A particle in a wavy disc with the harmonics 1 and 6

A hard wall follows (1.25ρ cos t, ρ sin t), with ρ = 1 + 0.4 cos t − 0.02 cos 6t. Bound the lowest eigenvalue λ of the continuum −∇² inside.

Bounds, including those on the sums u and v, are rounded outwards (lower ones down, upper ones up). Percentages come from the printed bounds.

The area is 1.35025π, so Faber–Krahn gives λ ≥ 4.283. In polar coordinates, these two sums solve −∇²ψ = k²ψ exactly, for k = 2.06 and 2.12:

u = J₀(2.06r) + 0.92 J₁(2.06r) cos θ + 0.52 J₂(2.06r) cos 2θ + 0.04 J₃(2.06r) cos 3θ + 0.97 J₄(2.06r) cos 4θ − 2.2 J₅(2.06r) cos 5θ + 0.87 J₆(2.06r) cos 6θ
v = J₀(2.12r) + 1.1 J₁(2.12r) cos θ + 0.45 J₂(2.12r) cos 2θ + 0.3 J₃(2.12r) cos 3θ + 0.45 J₄(2.12r) cos 4θ − 1.2 J₅(2.12r) cos 5θ − 0.1 J₆(2.12r) cos 6θ

Along the part of the wall that symmetry doesn't repeat, with each term rounded to four decimals and left out if that gives zero:

t | r, θ | u on the wall | v on the wall
0° | 1.725, 0.0° | −0.3869 + 0.1057 + 0.2348 + 0.0157 + 0.2062 − 0.1877 + 0.0239 = 0.0117 | −0.3965 + 0.0788 + 0.1961 + 0.1215 + 0.1029 − 0.1142 − 0.0032 = −0.0146
15° | 1.712, 12.1° | −0.3836 + 0.1135 + 0.2159 + 0.0126 + 0.1343 − 0.0898 + 0.0069 = 0.0098 | −0.3944 + 0.0895 + 0.1807 + 0.0972 + 0.0670 − 0.0547 − 0.0009 = −0.0156
30° | 1.629, 24.8° | −0.3561 + 0.1648 + 0.1597 + 0.0040 − 0.0282 + 0.0838 − 0.0153 = 0.0127 | −0.3734 + 0.1564 + 0.1354 + 0.0308 − 0.0141 + 0.0512 + 0.0020 = −0.0117
45° | 1.452, 38.7° | −0.2571 + 0.2459 + 0.0555 − 0.0054 − 0.1147 + 0.0910 − 0.0060 = 0.0092 | −0.2855 + 0.2657 + 0.0480 − 0.0424 − 0.0580 + 0.0560 + 0.0008 = −0.0154
60° | 1.260, 54.2° | −0.0950 + 0.2541 − 0.0751 − 0.0090 − 0.0650 − 0.0008 + 0.0037 = 0.0129 | −0.1298 + 0.2898 − 0.0662 − 0.0712 − 0.0331 − 0.0005 − 0.0005 = −0.0115
75° | 1.124, 71.5° | 0.0471 + 0.1569 − 0.1730 − 0.0060 + 0.0152 − 0.0304 + 0.0009 = 0.0107 | 0.0113 + 0.1830 − 0.1538 − 0.0482 + 0.0078 − 0.0189 − 0.0001 = −0.0189
90° | 1.020, 90.0° | 0.1659 − 0.1949 + 0.0393 − 0.0014 = 0.0089 | 0.1314 − 0.1744 + 0.0202 + 0.0002 = −0.0226
105° | 0.913, 108.5° | 0.2927 − 0.1699 − 0.1351 + 0.0036 + 0.0073 + 0.0116 + 0.0003 = 0.0105 | 0.2609 − 0.2026 − 0.1215 + 0.0294 + 0.0037 + 0.0072 = −0.0229
120° | 0.833, 125.8° | 0.3887 − 0.3115 − 0.0468 + 0.0033 − 0.0151 + 0.0001 + 0.0004 = 0.0191 | 0.3597 − 0.3738 − 0.0422 + 0.0269 − 0.0078 + 0.0001 = −0.0371
135° | 0.812, 141.3° | 0.4140 − 0.4138 + 0.0314 + 0.0014 − 0.0155 − 0.0065 − 0.0002 = 0.0108 | 0.3859 − 0.4972 + 0.0283 + 0.0116 − 0.0080 − 0.0041 = −0.0835
150° | 0.803, 155.2° | 0.4241 − 0.4800 + 0.0912 − 0.0009 − 0.0026 − 0.0035 − 0.0003 = 0.0280 | 0.3964 − 0.5771 + 0.0824 − 0.0069 − 0.0014 − 0.0022 = −0.1088
165° | 0.758, 167.9° | 0.4776 − 0.5089 + 0.1173 − 0.0022 + 0.0088 + 0.0024 + 0.0001 = 0.0951 | 0.4518 − 0.6136 + 0.1061 − 0.0177 + 0.0045 + 0.0015 = −0.0674
180° | 0.725, 180.0° | 0.5155 − 0.5125 + 0.1198 − 0.0024 + 0.0112 + 0.0039 + 0.0002 = 0.1357 | 0.4911 − 0.6191 + 0.1086 − 0.0195 + 0.0058 + 0.0024 = −0.0307

A fine grid with a bound on the second derivative proves u ≥ 0.0085 and v ≤ −0.011 on the whole wall. As v(0) = 1, a nodal domain of v lies inside, so λ ≤ 2.12² = 4.4944. If u were negative somewhere inside, that nodal domain would have the level 2.06², and so by Faber–Krahn an area of at least 1.362π. The area 1.35025π is too small. So u is positive, and by Barta λ ≥ 2.06² = 4.2436, which falls short of the first bound. Linear programs for the coefficients, which must leave a margin for the gaps in the grid, give:

highest order | lower | upper | gap/upper | time
0 | 1.94 | none found | – | 0.1 s
1 | 3.30 | 5.57 | 41% | 0.2 s
2 | 4.04 | 4.85 | 17% | 0.3 s
4 | 4.20 | 4.49 | 6.5% | 0.4 s
7 | 4.300 | 4.392 | 2.1% | 0.5 s
11 | 4.330 | 4.366 | 0.82% | 1.0 s
17 | 4.334 | 4.362 | 0.64% | 1.3 s

The best lower bound, 4.334, beats Faber–Krahn by 1.2%.